Raising a lower bound with T1 and T2 operators, a few at a time: one C–C π bond and one C–H σ bond of cyclopentadienone with its C5–H9 bond stretched to 1.40 Å

Cyclopentadienone (C₅H₄O, SMILES O=C1C=CC=C1, with its heavy atoms numbered from the left), with its C5–H9 bond stretched from 1.08 to 1.40 Å. Bond lengths in Å: C5–C6 1.33. We keep 4 electrons in 4 localized RHF/6-31G orbitals, and freeze the other 38. Filled in the mean field: 1 = σ(C5–H9), 2 = π(C5–C6). Empty: 3 = π*(C5–C6), 4 = σ*(C5–H9).

Let a_p and b_p remove an up and a down electron from orbital p, and E_pq = a_p†a_q + b_p†b_q. Then H = Σ h_pq E_pq + ½ Σ (pq|rs) (E_pq E_rs − δ_qr E_ps) is defined by these rounded integrals, with h_pq = h_qp and (pq|rs) = (qp|rs) = (rs|pq). Any others are set to zero. That can drop small repulsion integrals, apart from their mean field, which we add to h. With that and the rounding, this H is only a model of the active space. Energies are in millihartree.
h11 = −1845, h22 = −1518, h33 = −1263, h44 = −1298, h14 = −167, h23 = −172
(11|11) = 594, (11|22) = 334, (11|33) = 371, (11|44) = 579, (22|22) = 443, (22|33) = 457, (22|44) = 337, (33|33) = 496, (33|44) = 377, (44|44) = 607
(12|12) = 15, (13|13) = 24, (14|14) = 164, (23|23) = 136, (24|24) = 11, (34|34) = 19
(11|14) = 14, (11|23) = 99, (22|14) = 82, (22|23) = −9, (33|14) = 102, (33|23) = 11, (44|14) = −3, (44|23) = 101
(12|13) = 18, (12|24) = 11, (12|34) = 15, (13|24) = 14, (13|34) = 19, (14|23) = 41, (24|34) = 13

E₀ is the lowest energy of this finite-basis H for N↑ = 2 up and N↓ = 2 down electrons. Write u_p = a_p†a_p and d_p = b_p†b_p for the occupations. ⟨H⟩ is linear in the moments, the expectation values of normal-ordered products, which make up the reduced density matrices (RDMs). As H is real, we can take the state to be real, so that a product and its adjoint have the same moment. We also average every state over exchanging up and down, so that ⟨d1⟩ = ⟨u1⟩ and so on. Minimizing ⟨H⟩ over all values of the moments that meet a chosen set of necessary conditions is a semidefinite program, and gives a lower bound (the variational 2-RDM method, or bootstrap).

The N-representability conditions that we impose are:
- Sum rules: ⟨(N↑ − 2)X⟩ = ⟨(N↓ − 2)X⟩ = 0, where X is 1, a_p†a_q or b_p†b_q.
- Box bounds: a product of occupations has a moment between 0 and 1, and any other moment is within ±0.5.
- The square O†O has ⟨O†O⟩ ≥ 0 for every real combination O of the operators in a chosen basis, so that their moment matrix ⟨A†B⟩ is positive semidefinite. It has a block for each way of changing N↑ and N↓, up to exchanging them: a†a (with b†b and 1), a†b, aa, ba, a†a†, a†b†, a and a†. Complete blocks give the P (pair), Q (hole pair) and G (particle–hole) conditions.

For a cubic operator O, the three-body terms cancel in the anticommutator {O†, O} = O†O + OO†, which we take as its square. So ⟨{O†, O}⟩ ≥ 0 is one more condition on the same moments (Erdahl). Cubic operators in the basis get blocks of their own, with entries ⟨{A†, B}⟩. The blocks are a†aa (with b†ba) and b†aa, which if complete give the T2 condition, and aaa and baa, which give T1.

This H is small enough to diagonalize, so we do that first. To make a trial state, we take the main kets of the exact lowest state, and optimize and round their amplitudes. This trial state, which we don't normalize, gives an upper bound. In its kets, pq creates the singlet pair a_p†b_q† + a_q†b_p†, and pp creates a_p†b_p†.
ψ = 500|11 22⟩ − 94|11 33⟩ − 70|22 44⟩ + 14|12 34⟩ + 14|33 44⟩ − 7|22 33⟩ + 5|11 23⟩ − 3|11 44⟩ − 3|14 23⟩ + 2|14 33⟩
Its energy is U ≈ −4435.838, and its correlation energy, counted from its first ket, is 53. The orbitals hold 1.96, 1.93, 0.07 and 0.04 electrons. By the gap we mean U minus the lower bound, and by a gain or loss a rise or fall of the lower bound. We also use E₀ to judge our progress and decide when to stop.

We start with every linear and quadratic operator in the basis. The bound is then −4438.194.

At each step we look for single operators or small groups that would rule out the current minimizer, and shortlist them, mainly by cheap estimates that use ψ. We try each candidate by solving again, and keep the one that raises the bound most per operator. Those that we show or work through are picked afterwards: the winner, and a sample that favours large gains and violations. Choices are made before rounding, and ties or very near ties are broken arbitrarily. Gains, losses and computed bounds follow from the rounded gaps, so a very small gain or loss shows as zero. Moments, matrix entries, weights and other diagnostics are each rounded from unrounded values, so they can disagree in the last digits, or show as zero when small. Numbers are computed in floating point unless they are called proved. Proved bounds are rounded outwards, and the windows between them come from the printed numbers, as do percentages. By the minimizer we mean the optimal moments, taken near their analytic centre if they aren't unique.

The dual solution is a certificate: it writes ⟨H⟩ as the bound plus nonnegative terms, such as weighted squares. A term's slack is its value in ψ, so the slacks add up to the gap and show where the bound, or ψ, falls short. In a tight certificate, an operator's square can therefore have a large weight only if the operator nearly annihilates ψ. A certificate's split into squares isn't unique, so squares that we quote in different places can come from different splits. If a square averages to −v at the minimizer, forcing it up to zero should raise the bound by about kv²/2, where k is its stiffness. A new operator often gains more than that, since it allows other squares too. One extra solve gives the stiffness of every square: 1/k = gᵀ(∇²Φ)⁻¹g, where g is the gradient of that average with respect to the independent moments, and Φ = −μ Σ log det is the interior-point solver's barrier, summed over the blocks and scalar inequalities, at the central path's point with μ = gap/200.

Step 1. The gap is 2.356. We try 22 candidates, and show 7.
Slack in each block or other part of the certificate, leaving out any that rounds to zero: box bounds 0.03, a†a 1.57, a†b 0.12, aa 0.04, ba 0.32, a†a† 0.04, a†b† 0.24.
Terms with most slack, taking at most one from each block: the square of a1†a2 + b1†b2 + 0.72 a4†a3 + 0.72 b4†b3 + … with weight 30 has 0.9.
add | lowest eigenvector of the enlarged matrix | eigenvalue −v | eigenvector's square in ψ | k | kv²/2 | gain
b1†a3a1, b1†a4a2, b2†a3a2 | 0.7 b2†a3a2 − 0.7 b1†a3a1 − 0.3 b1†a4a2 | −0.0048 | 0.00021 | 95000 | 1.1 | 1.200
b1†a4a1, b2†a3a1, b2†a4a2 | 0.7 b1†a4a1 − 0.7 b2†a4a2 − 0.3 b2†a3a1 | −0.0048 | 0.00024 | 120000 | 1.4 | 1.184
b3†a3a2, b4†a3a1, b4†a4a2 | 0.7 b3†a3a2 − 0.7 b4†a4a2 − 0.3 b4†a3a1 | −0.0048 | 0.00021 | 120000 | 1.4 | 1.182
b4†a3a1, b4†a4a2 | b4†a4a2 + 0.2 b4†a3a1 | −0.0025 | 0.00013 | 240000 | 0.75 | 0.629
b4a3a1, b3a4a1, b4a4a2 | 0.7 b3a4a1 + 0.7 b4a3a1 + 0.3 b4a4a2 | −0.0048 | 0.00021 | 120000 | 1.4 | 1.182
b3a4a1, b4a4a2 | b3a4a1 + 0.2 b4a4a2 | −0.0026 | 0.00018 | 310000 | 1.0 | 0.700
b1a3a2, b2a4a2 | b1a3a2 + 0.2 b2a4a2 | −0.0026 | 0.00018 | 330000 | 1.1 | 0.696
We keep b1†a3a1, b1†a4a2 and b2†a3a2.

Step 2. The gap is 1.156. We try 22 candidates, and show 9.
Terms with most slack: the square of u3 + d3 + 0.98 u2 − 2.03 + … with weight 195 has 0.27; the square of a1†b1† + 0.14 a4†b4† + 0.04 a1†b4† + 0.04 a4†b1† + … with weight 534 has 0.19.
(a) The minimizer has ⟨a1†b1†b2a2⟩ = 0.008 (0.003 in ψ; coefficient 30 in ⟨H⟩, counting every term with this moment) and ⟨u3⟩ = 0.0368 (0.0363 in ψ). For A = b2a3a2 and B = b1a3a1,
⟨{A†, A}⟩ = 1 − 2⟨u2⟩ − ⟨u3⟩ + ⟨u2u3⟩ + ⟨u2d2⟩ + ⟨u2d3⟩ = −0.0005
⟨{A†, B}⟩ = ⟨a1†b1†b2a2⟩ = 0.0079, ⟨{B†, B}⟩ = 1 − 2⟨u1⟩ − ⟨u3⟩ + ⟨u1u3⟩ + ⟨u1d1⟩ + ⟨u1d3⟩ = 0.049
So O = A − 0.2B has ⟨{O†, O}⟩ = −0.0017, against 0.0010 in ψ.
Adding b1a3a1 and b2a3a2 would give the enlarged matrix the lowest eigenvalue −0.0017, whose eigenvector's square has stiffness 260000, which suggests a gain of 0.38. They gain 0.393, and separately they gain 0.000 and 0.057.
(b) The minimizer has ⟨u1d3⟩ = 0.0325 (0.0342 in ψ) and ⟨u3⟩ = 0.0368 (0.0363 in ψ). For A = b3a2a1,
⟨{A†, A}⟩ = 1 − ⟨u1⟩ − ⟨u2⟩ − ⟨u3⟩ + ⟨u1u2⟩ + ⟨u1d3⟩ + ⟨u2d3⟩ = −0.00020
So O = A has ⟨{O†, O}⟩ = −0.00020, against 0.00016 in ψ.
Adding b3a2a1 would give eigenvalue −0.00020 and stiffness 750000, so we expect 0.015. It gains 0.016.
(c) The minimizer has ⟨a1†b1†b2a2⟩ = 0.008 (0.003 in ψ; coefficient 30 in ⟨H⟩). For A = b2†a4a1 and B = b1†a4a2,
⟨{A†, A}⟩ = ⟨u2⟩ + ⟨u1u4⟩ − ⟨u1d2⟩ − ⟨u2d4⟩ = −0.0005
⟨{A†, B}⟩ = −⟨a1†b1†b2a2⟩ = −0.0079, ⟨{B†, B}⟩ = ⟨u1⟩ − ⟨u1d2⟩ − ⟨u1d4⟩ + ⟨u2u4⟩ = 0.049
So O = A + 0.2B has ⟨{O†, O}⟩ = −0.0017, against 0.0010 in ψ.
Adding b2†a4a1 would give eigenvalue −0.0022 and stiffness 150000, so we expect 0.36. It gains 0.403.
Gains from other candidates: b3†b1a3 and b3†b2a4 → 0.103; b3†a3a2 → 0.057; b3†a4a3 → 0.016; b4†a3a1 → 0.052; b4†a4a2 → 0.077; b2a3a2 → 0.057.
We keep b2†a4a1, which takes two electrons from σ(C5–H9) and σ*(C5–H9) and puts one into π(C5–C6). Since b2†a4a1 takes an electron from the nearly empty σ*(C5–H9), and its adjoint puts an electron into the nearly full σ(C5–H9), both nearly annihilate ψ, and its square averages to only 0.0002 there. The new certificate has b2†a4a1 in the square of b2†a4a1 + 0.08 b1†a4a2 − 0.04 b1†a3a1 + 0.04 b2†a3a2, with weight 565, and its cross terms with b2†a4a1 supply 47 of the coefficient 60 of ⟨a1†b4†b3a2⟩ in ⟨H⟩.

Step 3. The gap is 0.753. We try 23 candidates, and show 9.
Slack by part: a†a 0.43, a†b 0.08, ba 0.07, a†b† 0.09, b†aa 0.08.
The minimizer has ⟨a2†a3⟩ = 0.0085 (0.0075 in ψ; coefficient −688 in ⟨H⟩) and ⟨u3d4⟩ = 0.0036 (0.0026 in ψ). For A = b2†a4a1, B = b3†a4a1 and C = b1†a3a1,
⟨{A†, A}⟩ = ⟨u2⟩ + ⟨u1u4⟩ − ⟨u1d2⟩ − ⟨u2d4⟩ = 0.00045
⟨{A†, B}⟩ = ⟨a2†a3⟩ − ⟨d1a2†a3⟩ − ⟨d4a2†a3⟩ = 0.00034, ⟨{B†, B}⟩ = ⟨u3⟩ + ⟨u1u4⟩ − ⟨u1d3⟩ − ⟨u3d4⟩ = 0.00014
⟨{A†, C}⟩ = −⟨a1†b4†b3a2⟩ = 0.00104, ⟨{B†, C}⟩ = −⟨a1†b4†b3a3⟩ = −0.0001, ⟨{C†, C}⟩ = ⟨u1⟩ + ⟨u1u3⟩ − ⟨u1d1⟩ − ⟨u1d3⟩ = 0.0024
So O = A − 0.9B − 0.4C has ⟨{O†, O}⟩ = −0.00057, against 0.00022 in ψ.
Adding b3†a4a1 would give eigenvalue −0.00029 and stiffness 800000, so we expect 0.034. It gains 0.080.
Other candidates:
add | eigenvector | −v | in ψ | k | kv²/2 | gain
b1†a3a2, b3†a4a3 | 0.7 b1†a3a2 + 0.7 b3†a4a3 | −0.00085 | 0.000078 | 210000 | 0.076 | 0.066
b2†a2a1 | b2†a2a1 | −0.000070 | 0.00016 | 900000 | 0.002 | 0.003
b3†a3a2, b4†a3a1, b4†a4a2 | 0.6 b4†a4a2 − 0.5 b2†a3a2 − 0.5 b3†a3a2 + 0.2 b4†a3a1 + … | −0.0016 | 0.00011 | 150000 | 0.19 | 0.209
b3†a3a2, b4†a3a1, b4†a4a3 | 0.7 b4†a4a3 + 0.5 b3†a3a2 + 0.3 b2†a3a2 − 0.3 b2†a4a1 + … | −0.0015 | 0.00003 | 220000 | 0.25 | 0.299
b4†a2a1 | 0.9 b2†a4a1 − 0.3 b1†a3a1 + 0.3 b2†a3a2 + 0.03 b4†a2a1 + … | −0.00038 | 0.00018 | 610000 | 0.044 | 0.098
b4†a4a2 | 0.7 b2†a3a2 − 0.5 b1†a3a1 − 0.4 b4†a4a2 − 0.2 b1†a4a2 + … | −0.00049 | 0.00030 | 460000 | 0.055 | 0.088
b4†a4a3 | 0.8 b4†a4a3 − 0.5 b2†a4a1 + 0.3 b2†a3a2 − 0.1 b1†a3a1 + … | −0.0010 | 0.00001 | 190000 | 0.10 | 0.110
b3a2a1, b1a3a2, b4a3a2 | 0.8 b3a2a1 − 0.4 b1a3a2 − 0.4 b4a3a2 | −0.0010 | 0.00022 | 340000 | 0.17 | 0.076
We keep b4†a4a3, which takes two electrons from π*(C5–C6) and σ*(C5–H9) and puts one into σ*(C5–H9).

Step 4. The gap is 0.643. We try 22 candidates, and show 9.
Terms with most slack: the square of a1†a4 + b1†b4 + 0.62 u3 − 1.23 + … with weight 210 has 0.18; the square of b4a3 + b3a4 + 0.08 b3a1 + 0.08 b1a3 + … with weight 38 has 0.05.
The minimizer has ⟨a1†b3†b1a3⟩ = −0.0011 (−0.0003 in ψ; coefficient 48 in ⟨H⟩) and ⟨d3a1†a4⟩ = −0.0019 (−0.0009 in ψ; coefficient 408 in ⟨H⟩). For A = b3†a4a3, B = b1†a4a1 and C = b3†a3a1,
⟨{A†, A}⟩ = ⟨u3⟩ + ⟨u3u4⟩ − ⟨u3d3⟩ − ⟨u3d4⟩ = 0
⟨{A†, B}⟩ = −⟨a1†b3†b1a3⟩ = 0.0011, ⟨{B†, B}⟩ = ⟨u1⟩ + ⟨u1u4⟩ − ⟨u1d1⟩ − ⟨u1d4⟩ = 0.0013
⟨{A†, C}⟩ = −⟨u3a1†a4⟩ + ⟨d3a1†a4⟩ = −0.0006, ⟨{B†, C}⟩ = −⟨a1†b3†b4a3⟩ = 0.0008, ⟨{C†, C}⟩ = ⟨u3⟩ + ⟨u1u3⟩ − ⟨u1d3⟩ − ⟨u3d3⟩ = 0.003
So O = A − 0.6B + 0.3C has ⟨{O†, O}⟩ = −0.0012, against 0.00027 in ψ.
Adding b1†a4a1, b3†a3a1 and b3†a4a3 would give eigenvalue −0.00090 and stiffness 220000, so we expect 0.089. They gain 0.067, though none of them helps alone.
Other candidates:
add | eigenvector | −v | in ψ | k | kv²/2 | gain
b1†a2a1 | 0.7 b1†a2a1 + 0.6 b2†a3a2 − 0.3 b2†a4a1 − 0.2 b1†a3a1 + … | −0.00037 | 0.000084 | 150000 | 0.010 | 0.025
b1†a2a1, b3†a3a2 | 0.6 b1†a2a1 + 0.5 b3†a3a2 − 0.4 b1†a3a1 + 0.3 b2†a3a2 + … | −0.0012 | 0.00021 | 110000 | 0.079 | 0.109
b3†a3a2 | 0.7 b1†a3a1 − 0.5 b3†a3a2 − 0.4 b4†a4a3 − 0.4 b2†a3a2 + … | −0.00058 | 0.00032 | 410000 | 0.069 | 0.083
b3†a3a2, b4†a3a1 | 0.7 b3†a3a2 + 0.6 b4†a4a3 + 0.3 b2†a3a2 − 0.3 b1†a3a1 + … | −0.0010 | 0.00002 | 180000 | 0.090 | 0.189
b4†a2a1 | 0.9 b2†a4a1 − 0.4 b1†a3a1 + 0.2 b2†a3a2 + 0.03 b4†a2a1 + … | −0.00038 | 0.00016 | 620000 | 0.045 | 0.095
b4†a3a1, b4†a4a2 | 0.7 b4†a4a2 − 0.7 b2†a3a2 + 0.2 b4†a3a1 − 0.1 b2†a4a1 + … | −0.00094 | 0.000057 | 120000 | 0.053 | 0.055
b3a2a1, b1a3a2, b4a3a2 | 0.8 b3a2a1 − 0.5 b1a3a2 − 0.3 b4a3a2 | −0.0010 | 0.00021 | 270000 | 0.14 | 0.066
b3a2a1, b1a3a2, b3a4a2 | 0.8 b3a2a1 − 0.5 b1a3a2 − 0.2 b3a4a2 | −0.00090 | 0.00021 | 220000 | 0.089 | 0.067
We keep b4†a2a1, which takes two electrons from σ(C5–H9) and π(C5–C6) and puts one into σ*(C5–H9). To see why b2†a3a2 and b4†a2a1 go together, note that b2†a3a2|12 34⟩ = −b4†a2a1|11 22⟩. These kets have amplitudes 14 and 500 in ψ, so they cancel in b2†a3a2 + 0.028 b4†a2a1. Its square averages to 0.00070 in ψ, against 0.0015 for b2†a3a2 alone. The new certificate has b4†a2a1 in the square of b2†a4a1 + 0.73 b2†a3a2 − 0.44 b1†a3a1 + 0.016 b4†a2a1 + …, with weight 325.

Step 5. The gap is 0.548. We try 22 candidates.
Slack by part: a†a 0.35, a†b 0.07, ba 0.07, a†b† 0.03, b†aa 0.03.
As a check, we then solve for each operator not yet in block b†aa, with these gains: b1†a2a1 → 0.033; b1†a4a1 → 0.000; b1†a3a2 → 0.000; b1†a4a3 → 0.006; b2†a2a1 → 0.005; b2†a3a1 → 0.000; b2†a4a2 → 0.000; b2†a4a3 → 0.000; b3†a2a1 → 0.000; b3†a3a1 → 0.000; b3†a4a1 → 0.059; b3†a3a2 → 0.098; b3†a4a2 → 0.000; b3†a4a3 → 0.000; b4†a3a1 → 0.020; b4†a4a1 → 0.000; b4†a3a2 → 0.000; b4†a4a2 → 0.051.
And for each not yet in block baa: b1a2a1 → 0.000; b2a2a1 → 0.000; b3a2a1 → 0.000; b4a2a1 → 0.000; b1a3a1 → 0.000; b2a3a1 → 0.000; b3a3a1 → 0.000; b4a3a1 → 0.000; b1a4a1 → 0.000; b2a4a1 → 0.000; b3a4a1 → 0.000; b4a4a1 → 0.000; b1a3a2 → 0.000; b2a3a2 → 0.000; b3a3a2 → 0.000; b4a3a2 → 0.000; b1a4a2 → 0.000; b2a4a2 → 0.000; b3a4a2 → 0.000; b4a4a2 → 0.000; b1a4a3 → 0.000; b2a4a3 → 0.005; b3a4a3 → 0.000; b4a4a3 → 0.000.
The best of these is also the best of our candidates. We keep b3†a3a2, which takes two electrons from π(C5–C6) and π*(C5–C6) and puts one into π*(C5–C6). The new certificate has b3†a3a2 in the square of b2†a3a2 − 0.62 b1†a3a1 − 0.27 b1†a4a2 + 0.23 b3†a3a2 + 0.013 b4†a2a1 + …, with weight 321, and its cross terms with b3†a3a2 supply 41 of the coefficient 76 of ⟨a1†b3†b4a3⟩ in ⟨H⟩.

Step 6. The gap is 0.450. We try 23 candidates, and show 9.
Terms with most slack: the square of a1†a4 + b1†b4 + 0.44 u3 − 0.82 + … with weight 253 has 0.16; the square of b4a3 + b3a4 + 0.07 b2a1 + 0.07 b1a2 + … with weight 34 has 0.041.
(a) The minimizer has ⟨u4⟩ = 0.0217 (0.0211 in ψ) and ⟨u3u4⟩ = 0.00052 (0.00079 in ψ). For A = b2a4a3 and B = b3a4a3,
⟨{A†, A}⟩ = 1 − ⟨u2⟩ − ⟨u3⟩ − ⟨u4⟩ + ⟨u2d3⟩ + ⟨u2d4⟩ + ⟨u3u4⟩ = −0.00018
⟨{A†, B}⟩ = −⟨a2†a3⟩ + ⟨d3a2†a3⟩ + ⟨d4a2†a3⟩ = −0.010, ⟨{B†, B}⟩ = 1 − 2⟨u3⟩ − ⟨u4⟩ + ⟨u3u4⟩ + ⟨u3d3⟩ + ⟨u3d4⟩ = 0.94
So O = A + 0.01B has ⟨{O†, O}⟩ = −0.00029, against 0.000068 in ψ.
Adding b2a4a3 and b3a4a3 would give eigenvalue −0.00028 and stiffness 820000, so we expect 0.032. They gain 0.025, and separately they gain 0.010 and 0.000.
(b) The minimizer has ⟨u4⟩ = 0.0217 (0.0211 in ψ) and ⟨u3u4⟩ = 0.00052 (0.00079 in ψ). For A = b2a4a3 and B = b3a4a2,
⟨{A†, A}⟩ = 1 − ⟨u2⟩ − ⟨u3⟩ − ⟨u4⟩ + ⟨u2d3⟩ + ⟨u2d4⟩ + ⟨u3u4⟩ = −0.00018
⟨{A†, B}⟩ = ⟨a2†b3†b2a3⟩ = 0.0007, ⟨{B†, B}⟩ = 1 − ⟨u2⟩ − ⟨u3⟩ − ⟨u4⟩ + ⟨u2u4⟩ + ⟨u2d3⟩ + ⟨u3d4⟩ = 0.002
So O = A − 0.2B has ⟨{O†, O}⟩ = −0.00038, against 0.000062 in ψ.
Adding b3a4a2 and b2a4a3 would give eigenvalue −0.00034 and stiffness 1000000, so we expect 0.058. They gain 0.043, and separately they gain 0.000 and 0.010.
(c) The minimizer has ⟨u4d4⟩ = 0.0197 (0.0193 in ψ) and ⟨u3u4⟩ = 0.00052 (0.00079 in ψ). For A = b4†a4a3, B = b3†a3a2, C = b2†a3a2 and D = b4†a3a1,
⟨{A†, A}⟩ = ⟨u4⟩ + ⟨u3u4⟩ − ⟨u3d4⟩ − ⟨u4d4⟩ = 0.00013
⟨{A†, B}⟩ = ⟨a2†b4†b3a4⟩ = 0.00005, ⟨{B†, B}⟩ = ⟨u3⟩ + ⟨u2u3⟩ − ⟨u2d3⟩ − ⟨u3d3⟩ = 0.00160
⟨{A†, C}⟩ = ⟨a2†b4†b2a4⟩ = −0.00042, ⟨{B†, C}⟩ = ⟨a2†a3⟩ − ⟨d2a2†a3⟩ − ⟨d3a2†a3⟩ = −0.00014, ⟨{C†, C}⟩ = ⟨u2⟩ + ⟨u2u3⟩ − ⟨u2d2⟩ − ⟨u2d3⟩ = 0.0013
⟨{A†, D}⟩ = −⟨u3a1†a4⟩ + ⟨d4a1†a4⟩ = 0.0024, ⟨{B†, D}⟩ = −⟨a1†b3†b4a2⟩ = 0.0082, ⟨{C†, D}⟩ = −⟨a1†b2†b4a2⟩ = −0.0001, ⟨{D†, D}⟩ = ⟨u4⟩ + ⟨u1u3⟩ − ⟨u1d4⟩ − ⟨u3d4⟩ = 0.053
So O = A + 0.6B + 0.3C − 0.1D has ⟨{O†, O}⟩ = −0.00035, against 0.000028 in ψ.
Adding b4†a3a1 would give eigenvalue −0.00038 and stiffness 430000, so we expect 0.031. It gains 0.086.
Gains from other candidates: a1†a3a2, b1†b4a1 and b1†b3a2 → 0.029; b3†a4a1 → 0.059; b3†a4a1 and b4†a3a1 → 0.115; b1a2a1 and b3a3a2 → 0.013; b4a2a1, b4a3a1 and b3a3a2 → 0.023; b3a3a1 and b2a4a3 → 0.031.
We keep b4†a3a1, which takes two electrons from σ(C5–H9) and π*(C5–C6) and puts one into σ*(C5–H9).

Step 7. The gap is 0.364. We try 22 candidates, and show 6.
The minimizer has ⟨d2a1†a4⟩ = −0.0027 (−0.0001 in ψ; coefficient 328 in ⟨H⟩) and ⟨a1†b3†b1a3⟩ = −0.0008 (−0.0003 in ψ; coefficient 48 in ⟨H⟩). For A = b3a2a1, B = b1a3a2 and C = b4a3a2,
⟨{A†, A}⟩ = 1 − ⟨u1⟩ − ⟨u2⟩ − ⟨u3⟩ + ⟨u1u2⟩ + ⟨u1d3⟩ + ⟨u2d3⟩ = −0.00004
⟨{A†, B}⟩ = −⟨a1†b3†b1a3⟩ = 0.00080, ⟨{B†, B}⟩ = 1 − ⟨u1⟩ − ⟨u2⟩ − ⟨u3⟩ + ⟨u1d2⟩ + ⟨u1d3⟩ + ⟨u2u3⟩ = 0.0016
⟨{A†, C}⟩ = −⟨a1†b3†b4a3⟩ = 0.0004, ⟨{B†, C}⟩ = −⟨a1†a4⟩ + ⟨d2a1†a4⟩ + ⟨d3a1†a4⟩ = −0.0003, ⟨{C†, C}⟩ = 1 − ⟨u2⟩ − ⟨u3⟩ − ⟨u4⟩ + ⟨u2u3⟩ + ⟨u2d4⟩ + ⟨u3d4⟩ = 0.0014
So O = A − 0.4B − 0.3C has ⟨{O†, O}⟩ = −0.00061, against 0.00012 in ψ.
Adding b3a2a1, b1a3a2 and b4a3a2 would give eigenvalue −0.00048 and stiffness 270000, so we expect 0.031. They gain 0.049, and separately they gain 0.001, 0.000 and 0.000.
Other candidates:
add | eigenvector | −v | in ψ | k | kv²/2 | gain
b1†a2a1 | 0.7 b1†a2a1 − 0.6 b2†a4a1 + 0.4 b3†a3a2 − 0.1 b1†a3a1 + … | −0.00040 | 0.000020 | 250000 | 0.020 | 0.034
b3†a4a1 | 0.7 b3†a4a1 − 0.5 b4†a4a3 − 0.5 b1†a3a1 − 0.1 b1†a4a2 + … | −0.00054 | 0.000058 | 190000 | 0.028 | 0.029
b3a2a1 | b3a2a1 | −0.000042 | 0.00016 | 950000 | 0.001 | 0.001
b3a4a2, b2a4a3 | b2a4a3 − 0.2 b3a4a2 | −0.00033 | 0.000061 | 940000 | 0.051 | 0.044
b2a4a3 | b2a4a3 | −0.00018 | 0.00016 | 800000 | 0.013 | 0.013
We keep b1†a2a1, which takes two electrons from σ(C5–H9) and π(C5–C6) and puts one into σ(C5–H9).

Step 8. The gap is 0.330. We try 22 candidates, and show 8.
Slack by part: a†a 0.181, a†b 0.009, ba 0.080, a†b† 0.019, b†aa 0.041.
Terms with most slack: the square of a2†a3 + b2†b3 + 0.35 a1†a4 + 0.35 b1†b4 + … with weight 213 has 0.12; the square of b4a3 + b3a4 + 0.07 b2a1 + 0.07 b1a2 + … with weight 43 has 0.05; the square of b4†a4a3 + 0.95 b1†a3a1 + 0.23 b1†a4a2 − 0.09 b4†a3a1 + … with weight 286 has 0.036.
add | eigenvector | −v | in ψ | k | kv²/2 | gain
b1†b4a2, b2†b3a2, d3a2 | b2†b3a2 − 0.2 b1†b4a2 + 0.05 d3a2 | −0.00043 | 0.00021 | 260000 | 0.024 | 0.014
b1†a4a1, b3†a4a3, b4†a4a1 | 0.9 b3†a4a3 − 0.3 b1†a4a1 − 0.3 b4†a4a1 | −0.00034 | 0.000075 | 510000 | 0.029 | 0.025
b3†a4a1 | 0.7 b3†a4a1 − 0.5 b4†a4a3 − 0.5 b1†a3a1 − 0.1 b1†a4a2 + … | −0.00058 | 0.000052 | 260000 | 0.044 | 0.029
b4†a4a2 | 0.8 b4†a4a3 − 0.6 b4†a4a2 − 0.2 b4†a3a1 + 0.09 b2†a3a2 + … | −0.000094 | 0.000033 | 1600000 | 0.007 | 0.019
b3a2a1, b1a4a1 | 0.8 b3a2a1 + 0.6 b1a4a1 | −0.00012 | 0.000075 | 2200000 | 0.016 | 0.011
b3a2a1, b1a3a2, b4a3a2 | 0.9 b3a2a1 − 0.3 b1a3a2 − 0.3 b4a3a2 | −0.00034 | 0.000075 | 510000 | 0.029 | 0.025
b3a4a2, b2a4a3 | b2a4a3 − 0.2 b3a4a2 | −0.00030 | 0.000059 | 920000 | 0.041 | 0.028
b2a4a3 | b2a4a3 | −0.00017 | 0.00016 | 760000 | 0.011 | 0.008
We keep b3†a4a1, which takes two electrons from σ(C5–H9) and σ*(C5–H9) and puts one into π*(C5–C6). Since b3†a4a1 takes an electron from the nearly empty σ*(C5–H9), and its adjoint puts an electron into the nearly full σ(C5–H9), both nearly annihilate ψ, and its square averages to only 0.0002 there. The new certificate has b3†a4a1 in the square of b2†a3a2 + 0.79 b3†a3a2 + 0.58 b3†a4a1 − 0.46 b2†a4a1 + …, with weight 229, and its cross terms with b3†a4a1 supply 122 of the coefficient 396 of ⟨d1a2†a3⟩ in ⟨H⟩.

Step 9. The gap is 0.301. We try 22 candidates, and show 9.
add | eigenvector | −v | in ψ | k | kv²/2 | gain
b1†a4a1, b3†a3a1, b3†a4a3 | 0.9 b3†a4a3 − 0.3 b1†a4a1 + 0.2 b3†a3a1 | −0.00020 | 0.000062 | 840000 | 0.017 | 0.021
b1†a4a1, b3†a4a3, b4†a4a1 | 0.9 b3†a4a3 − 0.3 b4†a4a1 − 0.3 b1†a4a1 | −0.00022 | 0.000067 | 620000 | 0.015 | 0.024
b1†a4a3 | 0.9 b3†a4a1 − 0.3 b1†a3a1 − 0.2 b3†a3a2 − 0.014 b1†a4a3 + … | −0.000069 | 0.000020 | 2900000 | 0.007 | 0.013
b4†a4a2 | 0.5 b4†a4a2 − 0.5 b2†a3a2 − 0.5 b3†a4a1 − 0.4 b4†a4a3 + … | −0.000038 | 0.000010 | 2000000 | 0.001 | 0.019
b3a2a1, b2a3a1 | b3a2a1 − 0.2 b2a3a1 | −0.000077 | 0.000059 | 1200000 | 0.004 | 0.003
b3a2a1, b1a3a2, b4a3a2 | 0.9 b3a2a1 − 0.3 b4a3a2 − 0.3 b1a3a2 | −0.00022 | 0.000067 | 620000 | 0.015 | 0.024
b3a2a1, b1a3a2, b3a4a2 | 0.9 b3a2a1 − 0.3 b1a3a2 − 0.2 b3a4a2 | −0.00020 | 0.000062 | 840000 | 0.017 | 0.021
b3a2a1, b4a3a2 | b3a2a1 − 0.3 b4a3a2 | −0.000087 | 0.00012 | 740000 | 0.003 | 0.002
b3a4a2, b2a4a3 | b2a4a3 − 0.2 b3a4a2 | −0.000089 | 0.000059 | 1100000 | 0.004 | 0.008
We keep b4†a4a2, which takes two electrons from π(C5–C6) and σ*(C5–H9) and puts one into σ*(C5–H9). The new certificate has b4†a4a2 in the square of b4†a4a2 − 0.96 b4†a4a3 − 0.9 b3†a4a1 + 0.47 b1†a2a1 + …, with weight 179, and its cross terms with b4†a4a2 supply 167 of the coefficient 328 of ⟨a1†b4†b1a4⟩ in ⟨H⟩.

Step 10. The gap is 0.282. We try 22 candidates, and show 10.
add | eigenvector | −v | in ψ | k | kv²/2 | gain
b1†b4a2, b2†b3a2, b2†b3a3 | b2†b3a2 − 0.2 b1†b4a2 + 0.012 b2†b3a3 | −0.00010 | 0.00017 | 500000 | 0.003 | 0.002
b1†a4a1, b2†a4a3, b3†a4a3 | b3†a4a3 − 0.2 b1†a4a1 − 0.01 b2†a4a3 | −0.00016 | 0.000002 | 1700000 | 0.022 | 0.030
b1†a4a1, b3†a4a3 | b3†a4a3 − 0.3 b1†a4a1 | −0.000061 | 0.000092 | 1300000 | 0.002 | 0.002
b1†a4a1, b3†a4a3, b4†a4a1 | 0.9 b3†a4a3 − 0.3 b4†a4a1 − 0.3 b1†a4a1 | −0.00019 | 0.000064 | 880000 | 0.016 | 0.022
b1†a4a3 | 0.9 b3†a4a1 − 0.3 b3†a3a2 + 0.2 b4†a4a2 − 0.015 b1†a4a3 + … | −0.000054 | 0.0000093 | 5100000 | 0.007 | 0.009
b2†a4a3, b3†a4a3 | b3†a4a3 − 0.011 b2†a4a3 | −0.000065 | 0.000068 | 1400000 | 0.003 | 0.002
b2a2a1, b3a2a1, b1a3a2 | b3a2a1 − 0.2 b1a3a2 − 0.01 b2a2a1 | −0.00016 | 0.000002 | 1700000 | 0.022 | 0.030
b3a2a1, b1a3a2 | b3a2a1 − 0.3 b1a3a2 | −0.000061 | 0.000092 | 1300000 | 0.002 | 0.002
b3a2a1, b1a3a2, b4a3a2 | 0.9 b3a2a1 − 0.3 b4a3a2 − 0.3 b1a3a2 | −0.00019 | 0.000064 | 880000 | 0.016 | 0.022
b3a4a2, b2a4a3 | b2a4a3 − 0.2 b3a4a2 | −0.000069 | 0.000059 | 1900000 | 0.005 | 0.005
We keep b1†a4a1, b2†a4a3 and b3†a4a3. The new certificate has b2†a4a3 in the square of b3†a4a3 − 0.22 b1†a4a1 − 0.011 b2†a4a3, with weight 344, and its cross terms with b2†a4a3 supply 7.4 of the coefficient 44 of ⟨d3a2†a3⟩ in ⟨H⟩.

Step 11. The gap is 0.252. We try 22 candidates, and show 7.
add | eigenvector | −v | in ψ | k | kv²/2 | gain
b1†a3a2 | 0.9 b3†a4a3 + 0.5 b1†a3a2 + … | −0.000019 | 0.0000088 | 16000000 | 0.003 | 0.005
b1†a4a3 | b3†a4a1 + 0.2 b4†a4a2 − 0.1 b3†a3a2 − 0.015 b1†a4a3 + … | −0.000062 | 0.000012 | 7200000 | 0.014 | 0.020
b3†a3a1, b3†a4a2 | 0.7 b3†a3a1 + 0.6 b3†a4a3 − 0.3 b1†a4a1 + 0.2 b3†a4a2 + … | −0.00021 | 0.000020 | 250000 | 0.006 | 0.008
b3†a3a1, b3†a4a2, b4†a4a1 | 0.6 b3†a4a3 − 0.5 b4†a4a1 + 0.4 b3†a3a1 − 0.3 b1†a4a1 + … | −0.00030 | 0.000018 | 180000 | 0.008 | 0.015
b3†a4a2 | b3†a4a3 − 0.2 b1†a4a1 + 0.02 b3†a4a2 + … | −0.0000075 | 0.0000065 | 28000000 | 0.001 | 0.002
b3†a4a2, b4†a4a1 | 0.7 b4†a4a1 − 0.7 b3†a4a3 + 0.3 b1†a4a1 − 0.1 b3†a4a2 + … | −0.00023 | 0.000015 | 390000 | 0.010 | 0.014
b1a4a1, b4a4a1, b2a4a2 | 0.9 b1a4a1 − 0.5 b4a4a1 − 0.06 b2a4a2 | −0.00016 | 0.000062 | 2100000 | 0.027 | 0.025
We keep b1†a4a3, which takes two electrons from π*(C5–C6) and σ*(C5–H9) and puts one into σ(C5–H9).

Step 12. The gap is 0.232. We try 16 candidates, and show 7.
Slack by part: a†a 0.093, a†b 0.007, ba 0.068, a†b† 0.025, b†aa 0.039.
Terms with most slack: the square of a2†a3 + b2†b3 + 0.53 a1†a4 + 0.53 b1†b4 + … with weight 136 has 0.09; the square of b4a3 + b3a4 + 0.06 b2a1 + 0.06 b1a2 + … with weight 42 has 0.05.
add | eigenvector | −v | in ψ | k | kv²/2 | gain
b2†a4a2 | 0.6 b1†a4a1 − 0.6 b3†a4a3 + 0.4 b2†a4a2 + … | −0.000074 | 0.0000006 | 4900000 | 0.013 | 0.010
b2†a4a2, b3†a4a2, b4†a4a1 | 0.6 b4†a4a1 − 0.5 b3†a4a3 + 0.5 b1†a4a1 + 0.3 b2†a4a2 + … | −0.00036 | 0.000002 | 380000 | 0.025 | 0.032
b2†a4a2, b4†a4a1 | 0.6 b3†a4a3 − 0.6 b1†a4a1 − 0.4 b2†a4a2 − 0.3 b4†a4a1 + … | −0.00015 | 0.000064 | 1300000 | 0.015 | 0.020
b3†a3a1 | 0.9 b3†a4a3 − 0.3 b1†a4a1 + 0.2 b3†a3a1 + … | −0.000052 | 0.000056 | 2100000 | 0.003 | 0.007
b3†a4a2, b4†a4a1 | 0.7 b3†a4a3 − 0.7 b4†a4a1 − 0.2 b1†a4a1 + 0.1 b3†a4a2 + … | −0.00029 | 0.000014 | 400000 | 0.017 | 0.017
b4†a4a1 | 0.9 b3†a4a3 − 0.3 b4†a4a1 − 0.3 b1†a4a1 + … | −0.000067 | 0.000068 | 1600000 | 0.004 | 0.008
b3a2a1, b1a3a2, b4a3a2 | 0.9 b3a2a1 − 0.3 b4a3a2 − 0.3 b1a3a2 | −0.000066 | 0.000078 | 1400000 | 0.003 | 0.003
We keep b2†a4a2, b3†a4a2 and b4†a4a1.

Step 13. The gap is 0.200. We try 12 candidates, and show 8.
(a) The minimizer has ⟨d2a1†a4⟩ = −0.0035 (−0.0001 in ψ; coefficient 328 in ⟨H⟩). For A = b2†a2a1, B = b2†a4a2 and C = b2†a3a1,
⟨{A†, A}⟩ = ⟨u2⟩ + ⟨u1u2⟩ − ⟨u1d2⟩ − ⟨u2d2⟩ = 0.00015
⟨{A†, B}⟩ = −⟨u2a1†a4⟩ + ⟨d2a1†a4⟩ = 0.00014, ⟨{B†, B}⟩ = ⟨u2⟩ + ⟨u2u4⟩ − ⟨u2d2⟩ − ⟨u2d4⟩ = 0.00227
⟨{A†, C}⟩ = ⟨u1a2†a3⟩ − ⟨d2a2†a3⟩ = −0.00194, ⟨{B†, C}⟩ = ⟨a1†a3†a4a2⟩ = −0.01070, ⟨{C†, C}⟩ = ⟨u2⟩ + ⟨u1u3⟩ − ⟨u1d2⟩ − ⟨u2d3⟩ = 0.0531
So O = A + 0.9B + 0.2C has ⟨{O†, O}⟩ = −0.00026, against 0.000049 in ψ.
Adding b2†a2a1 and b2†a3a1 would give eigenvalue −0.00031 and stiffness 400000, so we expect 0.019. They gain 0.025, and separately they gain 0.012 and 0.019.
(b) The minimizer has ⟨u4⟩ = 0.0216 (0.0211 in ψ) and ⟨u3u4⟩ = 0.0003 (0.0008 in ψ). For A = b1a3a2, B = b2a4a3 and C = b2a4a2,
⟨{A†, A}⟩ = 1 − ⟨u1⟩ − ⟨u2⟩ − ⟨u3⟩ + ⟨u1d2⟩ + ⟨u1d3⟩ + ⟨u2u3⟩ = 0.00147
⟨{A†, B}⟩ = −⟨a1†b2†b4a2⟩ = −0.00010, ⟨{B†, B}⟩ = 1 − ⟨u2⟩ − ⟨u3⟩ − ⟨u4⟩ + ⟨u2d3⟩ + ⟨u2d4⟩ + ⟨u3u4⟩ = 0.00015
⟨{A†, C}⟩ = ⟨a1†b3†b4a2⟩ = −0.00858, ⟨{B†, C}⟩ = −⟨a2†a3⟩ + ⟨d2a2†a3⟩ + ⟨u4a2†a3⟩ = 0.00194, ⟨{C†, C}⟩ = 1 − 2⟨u2⟩ − ⟨u4⟩ + ⟨u2u4⟩ + ⟨u2d2⟩ + ⟨u2d4⟩ = 0.0531
So O = A − B + 0.2C has ⟨{O†, O}⟩ = −0.00026, against 0.000060 in ψ.
Adding b1a3a2, b2a4a2 and b2a4a3 would give eigenvalue −0.00013 and stiffness 1400000, so we expect 0.012. They gain 0.012, though none of them helps alone.
Gains from other candidates: b1†a3a2 → 0.005; b2†a2a1 → 0.012; b2†a3a1 → 0.019; b3†a2a1 → 0.001; b3†a3a1 → 0.003; b2a3a1, b2a4a2 and b2a4a3 → 0.005.
We keep b2†a3a1, which takes two electrons from σ(C5–H9) and π*(C5–C6) and puts one into π(C5–C6).

Step 14. The gap is 0.181. We try 7 candidates, and show 4.
add | eigenvector | −v | in ψ | k | kv²/2 | gain
b2†a2a1 | 0.6 b2†a2a1 − 0.4 b1†a4a1 − 0.4 b4†a4a1 + 0.4 b2†a4a2 + … | −0.000040 | 0.0000028 | 3000000 | 0.002 | 0.006
b3†a2a1 | 0.7 b4†a4a1 − 0.5 b2†a4a2 + 0.3 b3†a4a3 + 0.007 b3†a2a1 + … | −0.000011 | 0.0000066 | 37000000 | 0.002 | 0.002
b3†a3a1 | 0.7 b4†a4a1 + 0.4 b3†a3a1 − 0.4 b2†a4a2 + 0.3 b3†a4a3 + … | −0.000020 | 0.0000044 | 10000000 | 0.002 | 0.004
b4†a3a2 | 0.7 b4†a3a2 + 0.5 b3†a4a3 − 0.4 b2†a4a2 + 0.2 b4†a4a1 + … | −0.000068 | 0.000010 | 600000 | 0.001 | 0.002
We keep b2†a2a1, which takes two electrons from σ(C5–H9) and π(C5–C6) and puts one into π(C5–C6).

Step 15. The gap is 0.175. We try 5 candidates, and show 3.
add | eigenvector | −v | in ψ | k | kv²/2 | gain
b1†a3a2 | 0.6 b2†a2a1 + 0.5 b2†a4a2 + 0.4 b1†a3a2 − 0.3 b4†a4a1 + … | −0.0000039 | 0.0000013 | 6800000 | <0.001 | 0.000
b3†a2a1 | 0.9 b2†a2a1 − 0.3 b4†a4a1 − 0.2 b1†a4a1 + 0.009 b3†a2a1 + … | −0.000010 | 0.0000030 | 20000000 | 0.001 | 0.003
b4†a3a2 | 0.7 b4†a3a2 + 0.6 b3†a4a3 − 0.4 b2†a4a2 − 0.2 b1†a4a1 + … | −0.000067 | 0.0000059 | 610000 | 0.001 | 0.001
We keep b3†a2a1, which takes two electrons from σ(C5–H9) and π(C5–C6) and puts one into π*(C5–C6). The new certificate has b3†a2a1 in the square of b2†a2a1 − 0.5 b1†a4a1 − 0.32 b4†a4a1 + 0.009 b3†a2a1 + …, with weight 293, and its cross terms with b3†a2a1 supply −5.6 of the coefficient −36 of ⟨d2a2†a3⟩ in ⟨H⟩.

At step 15 we also tried adding many operators at once and pruning them, but got no better small group. With 21 operators added, the bound is −4436.010 and the gap is 0.172. We stop here, after trying two more steps and undoing them, because they gain little per operator. The first one's best candidate, b1†a3a2, would gain only 0.001. Adding many operators at once and pruning them gives no better small group.

To judge what completing one block would gain, we can add up kv²/2 over the negative eigenvectors that it would have at the last minimizer:
block | lowest eigenvalue | Σ kv²/2 | gain
a†aa | −0.00045 | 0.19 | 0.108
b†aa | −0.000054 | 0.003 | 0.003
aaa | 0 | 0 | 0.000
baa | −0.000054 | 0.003 | 0.003
Completing every cubic block would leave a gap of 0.064.

A cheaper search takes the candidate with the highest score per operator at each step, without trying the others. Let −v be the lowest eigenvalue that the candidate's block would have at the minimizer, and s the average in ψ of that eigenvector's square. From the same start, each score picks up to 14 operators, and stops sooner if it finds no candidate that fits. These are its picks, and the gap after each:
By the violation v: b3†a3a2, b4†a3a1 and b4†a4a2 → 1.174; b3†a4a1 → 0.876; b1†a2a1 → 0.762; b1†a4a3 → 0.542; b2†a3a2 → 0.479; b4†a4a3 → 0.409; b2†a4a1 → 0.334; b1†a4a1, b3†a3a1, b3†a4a2 and b3†a4a3 → 0.297; b2†a4a3 → 0.274.
By the relative violation v/(v + s): b1†a3a1 and b1†a4a2 → 1.742; b2†a3a2 → 1.156; b2†a4a1 → 0.753; b4†a4a3 → 0.643; b1†a2a1 → 0.618; b3†a3a2 → 0.534; b3†a4a1 → 0.433; b4†a3a1 → 0.355; b4†a4a2 → 0.299; b4†a2a1 → 0.282; b1†a4a3 → 0.273; b3a2a1 and b2a3a1 → 0.268.
By their product v²/(v + s): b3†a3a2, b4†a3a1 and b4†a4a2 → 1.174; b3†a4a1 → 0.876; b1†a2a1 → 0.762; b2†a4a1 → 0.695; b1†a4a2 → 0.572; b2†a3a2 → 0.403; b4†a4a3 → 0.371; b1†a3a1 → 0.299; b1†a3a2, b2†a3a1, b2†a4a2 and b4†a3a2 → 0.262.
The search above left 0.252 after 14 operators.

The sum-of-squares certificate for the conditions that we chose, rounded to rational numbers and verified in exact arithmetic, proves E₀ ≥ −4436.011. These are some of its main squares:
weight | operator | slack
647 | a1†b1† + 0.14 a4†b4† − 0.05 a2†b2† + 0.03 a2†b3† + … | 0.016
489 | a2†b2† + 0.19 a3†b3† − 0.04 a2†b3† − 0.04 a3†b2† + … | 0.009
114 | a1†a4 + 0.72 b1†b4 + 0.71 a2†a3 + 0.52 b2†b3 + … | 0.051
417 | b3†a4a1 + 0.56 b4†a4a2 − 0.35 b2†a4a1 − 0.27 b3†a3a2 + … | 0.005
392 | b1†a3a1 − 0.65 b2†a4a1 − 0.45 b2†a3a2 + 0.3 b4†a4a3 + … | 0.018
306 | b1†a4a1 + 0.61 b2†a4a2 − 0.56 b3†a4a3 − 0.45 b2†a2a1 + … | 0.001
Note that a2†b2†|11 33⟩ = a3†b3†|11 22⟩. These kets have amplitudes −94 and 500 in ψ, so they cancel in a2†b2† + 0.19 a3†b3†. Its square averages to 0.00007 in ψ, against 0.034 for a2†b2† alone.

With the trial state, we have proved −4436.011 ≤ E₀ ≤ −4435.838, a window of 0.173, or 0.33% of ψ's correlation energy. Our earlier diagonalization gave E₀ ≈ −4435.876, so the lower bound is off by 0.135 and the upper by 0.038.